Borromean windows of ABCD and its parts, in hollow wells

Particles move in the three-dimensional continuum at zero total momentum, with H = Σkᵢpᵢ² + gΣxᵢⱼ v(rᵢⱼ), p = −i∇ and v(r) = −r exp(−r). Here k = ħ²/2m is 1/10 for A, 1 for B, 1/4 for C and 1 for D, and x is 1 for AB, 0.27 for AC, 0.7 for AD, 0.91 for BC, 1.8 for BD and 0 for CD. For ABC, ABD, ACD, BCD and ABCD, numbered as written, bound the critical g above which H has negative spectrum. Which can be bound while none of their parts is?

Bounds are rounded outwards (lower ones down, upper ones up), which can only narrow a proved window. The table's ratios come from the printed bounds, and are also rounded outwards.

Counting nodes at zero energy shows that p² + gv first binds at g₀ ∈ [0.67668, 0.67669]. So a pair binds at g₀(kᵢ + kⱼ)/x, which is in [0.7443, 0.7444] for AB, [0.8771, 0.8772] for AC, [1.0633, 1.0634] for AD, [0.9295, 0.9296] for BC and [0.7518, 0.7519] for BD.
If the kinetic energy T is at least Σaᵢⱼpᵢⱼ², with each pᵢⱼ conjugate to rᵢⱼ, then H ≥ 0 for g ≤ g₀ min(a/x). The naive shares (kᵢ + kⱼ)/(number of bodies − 1) drop each pair's overall motion, and Hall and Post's (kᵢ + kⱼ)(mᵢ + mⱼ)/Σm do not. Better still, take a simplex with squared edges Dᵢⱼ, put (Dⱼₗ − Dᵢₗ)/2Dᵢⱼ of each spectator's pₗ into pᵢⱼ, match T whenever pᵢ = −pⱼ and the rest vanish, and tune D until a is nearly proportional to x. Shares and their equations are exact rationals, used unrounded, and decimals of a/x are rounded down. In the other direction, a trial state has negative energy above g = ⟨T⟩/⟨−Σxv⟩.

ABC. For AB, AC and BC, the naive a/x = (11/20, 0.6481, 0.6868) gives 0.3721, and Hall and Post's (0.8066, 1.209, 0.4578) gives only 0.3097. Edges D₁₂ = 48, D₁₃ = 32 and D₂₃ = 57 give p₁₂ = (p₁ − p₂)/2 + (25/96)p₃, p₁₃ = (p₁ − p₃)/2 + (9/64)p₂ and p₂₃ = (p₂ − p₃)/2 − (8/57)p₁. Matching needs
a₁₂ + 0.1292 a₁₃ + 0.4100 a₂₃ ≈ 1.1
0.0574 a₁₂ + a₁₃ + 0.1293 a₂₃ ≈ 0.35
0.5782 a₁₂ + 0.4104 a₁₃ + a₂₃ ≈ 1.25
so T ≈ 0.7809 p₁₂² + 0.2132 p₁₃² + 0.7109 p₂₃². Now a/x ≥ (0.7809, 0.7896, 0.7812), and nothing binds up to 0.5284. A Gaussian with ⟨r²⟩ ≈ (32.5, 23.2, 38.6) has ⟨T⟩ ≤ 0.1163 and ⟨Σxv⟩ ≤ −0.1482, so its energy is negative from g = 0.7848.

ABD. For AB, AD and BD, the naive a/x = (11/20, 11/14, 5/9) gives 0.3721, and Hall and Post's (1.008, 1.440, 5/27) gives only 0.1253. Edges D₁₂ = 32, D₁₃ = 38 and D₂₃ = 47 give p₁₂ = (p₁ − p₂)/2 + (9/64)p₃, p₁₃ = (p₁ − p₃)/2 + (15/76)p₂ and p₂₃ = (p₂ − p₃)/2 + (3/47)p₁. Matching needs
a₁₂ + 0.0916 a₁₃ + 0.1902 a₂₃ ≈ 1.1
0.1292 a₁₂ + a₁₃ + 0.3179 a₂₃ ≈ 1.1
0.4104 a₁₂ + 0.4863 a₁₃ + a₂₃ ≈ 2
so T ≈ 0.7810 p₁₂² + 0.5503 p₁₃² + 1.412 p₂₃². Now a/x ≥ (0.7810, 0.7861, 0.7843), and nothing binds up to 0.5284. A Gaussian with ⟨r²⟩ ≈ (27.4, 31.3, 37.8) has ⟨T⟩ ≤ 0.1878 and ⟨Σxv⟩ ≤ −0.2394, so its energy is negative from g = 0.7845.

ACD. For AC and AD, the naive a/x = (0.6481, 11/14) gives 0.4385, and Hall and Post's (1.209, 1.152) gives 0.7795. Better, D's motion relative to AC has the kinetic coefficient 15/14, which its own pairs can share, and that holds them unbound up to g₀ × (15/14)/0.7 ≥ 1.0357. So AC's bound, 0.8771, applies to ACD too.

BCD. For BC and BD, the naive a/x = (0.6868, 5/9) gives 0.3759, and Hall and Post's (1.144, 10/27) gives only 0.2506. Edges D₁₂ = 50, D₁₃ = 37 and D₂₃ = 59 give p₁₂ = (p₁ − p₂)/2 + (11/50)p₃, p₁₃ = (p₁ − p₃)/2 + (9/74)p₂ and p₂₃ = (p₂ − p₃)/2 − (13/118)p₁. Matching needs
a₁₂ + 0.1432 a₁₃ + 0.3723 a₂₃ ≈ 1.25
0.0784 a₁₂ + a₁₃ + 0.1520 a₂₃ ≈ 2
0.5184 a₁₂ + 0.3864 a₁₃ + a₂₃ ≈ 1.25
so T ≈ 0.9739 p₁₂² + 1.923 p₁₃² + 0.001909 p₂₃². Now a/x ≥ (1.070, 1.068), and nothing binds up to 0.7226. A Gaussian with ⟨r²⟩ ≈ (35.9, 31.1, 44.6) has ⟨T⟩ ≤ 0.2005 and ⟨Σxv⟩ ≤ −0.1877, so its energy is negative from g = 1.0682.

ABCD. For AB, AC, AD, BC and BD, the naive a/x = (11/30, 0.4320, 11/21, 0.4578, 10/27) gives 0.2481, and Hall and Post's (0.7562, 1.134, 1.080, 0.4292, 5/36) gives only 0.0939. Edges D₁₂ = 73, D₁₃ = 58, D₁₄ = 113, D₂₃ = 95, D₂₄ = 138 and D₃₄ = 144 give p₁₂ = (p₁ − p₂)/2 + (37/146)p₃ + (25/146)p₄, p₁₃ = (p₁ − p₃)/2 + (11/58)p₂ + (31/116)p₄, p₁₄ = (p₁ − p₄)/2 + (65/226)p₂ + (43/113)p₃, p₂₃ = (p₂ − p₃)/2 − (3/38)p₁ + (3/95)p₄, p₂₄ = (p₂ − p₄)/2 + (10/69)p₁ + (49/276)p₃ and p₃₄ = (p₃ − p₄)/2 + (55/288)p₁ + (43/288)p₂. Matching needs
a₁₂ + 0.0963 a₁₃ + 0.0451 a₁₄ + 0.3352 a₂₃ + 0.1261 a₂₄ + 0.0017 a₃₄ ≈ 1.1
0.0608 a₁₂ + a₁₃ + 0.0143 a₁₄ + 0.1773 a₂₃ + 0.0011 a₂₄ + 0.0955 a₃₄ ≈ 0.35
0.1081 a₁₂ + 0.0542 a₁₃ + a₁₄ + 0.0122 a₂₃ + 0.4159 a₂₄ + 0.4774 a₃₄ ≈ 1.1
0.5676 a₁₂ + 0.4756 a₁₃ + 0.0086 a₁₄ + a₂₃ + 0.1040 a₂₄ + 0.1230 a₃₄ ≈ 1.25
0.4506 a₁₂ + 0.0060 a₁₃ + 0.6203 a₁₄ + 0.2194 a₂₃ + a₂₄ + 0.4216 a₃₄ ≈ 2
0.0068 a₁₂ + 0.5887 a₁₃ + 0.7753 a₁₄ + 0.2826 a₂₃ + 0.4591 a₂₄ + a₃₄ ≈ 1.25
so T ≈ 0.6906 p₁₂² + 0.1864 p₁₃² + 0.4864 p₁₄² + 0.6348 p₂₃² + 1.243 p₂₄² + 0.008396 p₃₄². Now a/x ≥ (0.6905, 0.6903, 0.6948, 0.6976, 0.6906), and nothing binds up to 0.4671. A Gaussian with ⟨r²⟩ ≈ (25.8, 22.2, 35.1, 34.4, 42.4, 47.2) has ⟨T⟩ ≤ 0.2188 and ⟨Σxv⟩ ≤ −0.3132, so its energy is negative from g = 0.6986.

Sums of correlated Gaussians (their number and time in brackets) give upper bounds. A cluster also has negative spectrum once any part of it does, which gives the better upper bound 0.8772 for ACD (from AC) and 0.7519 for BCD (from BD). The last column is the critical g relative to the g at which one of the cluster's pairs first binds, so it is at most 1.
cluster | critical g ≥ | ≤, small basis | ≤, large basis | ratio
ABC | 0.5284 | 0.6391 (8, 0.2 s) | 0.6328 (32, 0.8 s) | [0.709, 0.851]
ABD | 0.5284 | 0.6407 (8, 0.1 s) | 0.6323 (32, 0.7 s) | [0.709, 0.850]
ACD | 0.8771 | 0.8806 (8, 0.09 s) | 0.8794 (32, 0.7 s) | [0.999, 1.000]
BCD | 0.7226 | 0.7564 (8, 0.1 s) | 0.7524 (32, 0.9 s) | [0.961, 1.000]
ABCD | 0.4671 | 0.5914 (10, 0.2 s) | 0.5821 (48, 2.5 s) | [0.627, 0.783]
ABC is bound with no bound part for 0.6328 < g ≤ 0.7443. ABD is bound with no bound part for 0.6323 < g ≤ 0.7443. ACD has exactly the critical g of AC, and so no window. For BCD no window below the pair's 0.7518 is proved. ABCD has negative spectrum before any pair does, but ABC is only excluded up to 0.5284, so which of them binds first is undecided.